Sums of squares for a spin-½ chain with YIY, XZ, ZX and YY terms

Each site n ∈ ℤ has a spin ½, with Pauli matrices Xₙ, Yₙ, Zₙ, and

H = Σₙ [−YₙYₙ₊₂ − 0.5 (XₙZₙ₊₁ + ZₙXₙ₊₁) − 0.25 YₙYₙ₊₁].

Bound the ground-state energy per site, e, by writing H as a constant plus squares.

Bounds are rounded outwards (lower ones down, upper ones up). Gaps come from the printed numbers.

Term by term, e ≥ −2.25. Anticommuting terms do better, with a term shared among its translates where that helps: (−Y₁Y₃ − 0.25X₁Z₂ − 0.25X₂Z₃)² = 1.125 and (−0.5Z₁X₂ − 0.25Y₂Y₃)² = 0.3125, so e ≥ −√1.125 − √0.3125 ≥ −1.620.

A square A†A has a nonnegative mean, and a Pauli string's lies in [−1, 1]. Write ≃ for equality once summed over translates.
A = 8 − 3Y₁Y₂ − 2X₂Z₃ − 2Z₂X₃ − 4Y₁Y₃ has A†A = 97 − 48Y₁Y₂ − 32X₂Z₃ + 32Y₂Y₃ − 32Z₂X₃ − 64Y₁Y₃ ≃ 97 − 32X₁Z₂ − 16Y₁Y₂ − 32Z₁X₂ − 64Y₁Y₃.
The summand of H is then ≃ 0.015625 A†A − 1.515625, so e ≥ −1.515625.

A better choice:
B = 9 − 8Y₁Y₂ − 3X₂Z₃ + 9Y₂Y₃ − 3Z₂X₃ − 8Y₂Y₄ has B†B = 308 − 144Y₁Y₂ − 108X₂Z₃ + 180Y₂Y₃ − 108Z₂X₃ − 144Y₃Y₄ − 144Y₁Y₃ − 144Y₂Y₄ + 128Y₁Y₄ ≃ 308 − 108X₁Z₂ − 108Y₁Y₂ − 108Z₁X₂ − 288Y₁Y₃ + 128Y₁Y₄.
C = 4X₂Z₃ − 12Y₂Y₃ + 4Z₂X₃ − 10X₁X₃ − 10Z₁Z₃ + 11Y₃Y₅ has C†C = 497 − 80X₁Z₂ − 80Z₁X₂ − 96X₂Z₃ + 32Y₂Y₃ − 96Z₂X₃ − 200Y₁Y₃ − 264Y₂Y₅ ≃ 497 − 176X₁Z₂ + 32Y₁Y₂ − 176Z₁X₂ − 200Y₁Y₃ − 264Y₁Y₄.
The summand of H is then ≃ 0.00259 B†B + 0.00125 C†C − 1.41897 − 0.00028 X₁Z₂ − 0.01028 Y₁Y₂ − 0.00028 Z₁X₂ − 0.00408 Y₁Y₃ − 0.00152 Y₁Y₄, so e ≥ −1.43541, after subtracting the sizes of the leftover strings.

Matrix-product states of bond dimension χ give e ≤ −1.24999 (χ = 2), −1.3590 (χ = 4), −1.3604 (χ = 8) and −1.3605 (χ = 16 to 32). From its unrounded means, the best has ⟨B†B⟩ = 13.24 and ⟨C†C⟩ = 31.3. With their weights these contribute 0.0343 + 0.0391 = 0.0734 to its excess of about 0.0749 over −1.43541, and the leftover strings the rest. The best product state found has −1.2500, which puts the correlation energy at about 0.1105. Gaps to −1.3605 below are fractions of that.

A semidefinite program finds the best squares built from all strings, of limited length, in a window of sites, with leftover terms of H bounded by their size:

most factors | most sites spanned | window | strings | e ≥ | gap | time
1 | 1 | 4 | 13 | −2.25 | 805% | 0.01 s
1 | 1 | 12 | 37 | −2.25 | 805% | 0.02 s
2 | 2 | 4 | 40 | −1.454 | 85% | 0.02 s
2 | 2 | 10 | 112 | −1.394 | 30% | 0.04 s
2 | 3 | 6 | 100 | −1.401 | 37% | 0.04 s
3 | 3 | 4 | 112 | −1.454 | 85% | 0.03 s
3 | 3 | 6 | 208 | −1.382 | 19% | 0.1 s
2 | 3 | 10 | 184 | −1.391 | 28% | 0.2 s
3 | 3 | 8 | 304 | −1.3667 | 5.6% | 0.7 s
3 | 3 | 12 | 496 | −1.3640 | 3.2% | 5 s
3 | 4 | 6 | 397 | −1.382 | 19% | 0.4 s
4 | 4 | 6 | 640 | −1.382 | 19% | 2 s

So −1.3640 ≤ e ≤ −1.3605. The lower bound comes from the row (3, 3, 12), by a separate certificate that is not printed.

uncertified mean | best row's optimum | trial state
YₙYₙ₊₂ | 0.895 | 0.903
XₙZₙ₊₁ | 0.232 | 0.220
ZₙXₙ₊₁ | 0.232 | 0.220
YₙYₙ₊₁ | 0.946 | 0.951
YₙYₙ₊₃ | 0.895 | 0.902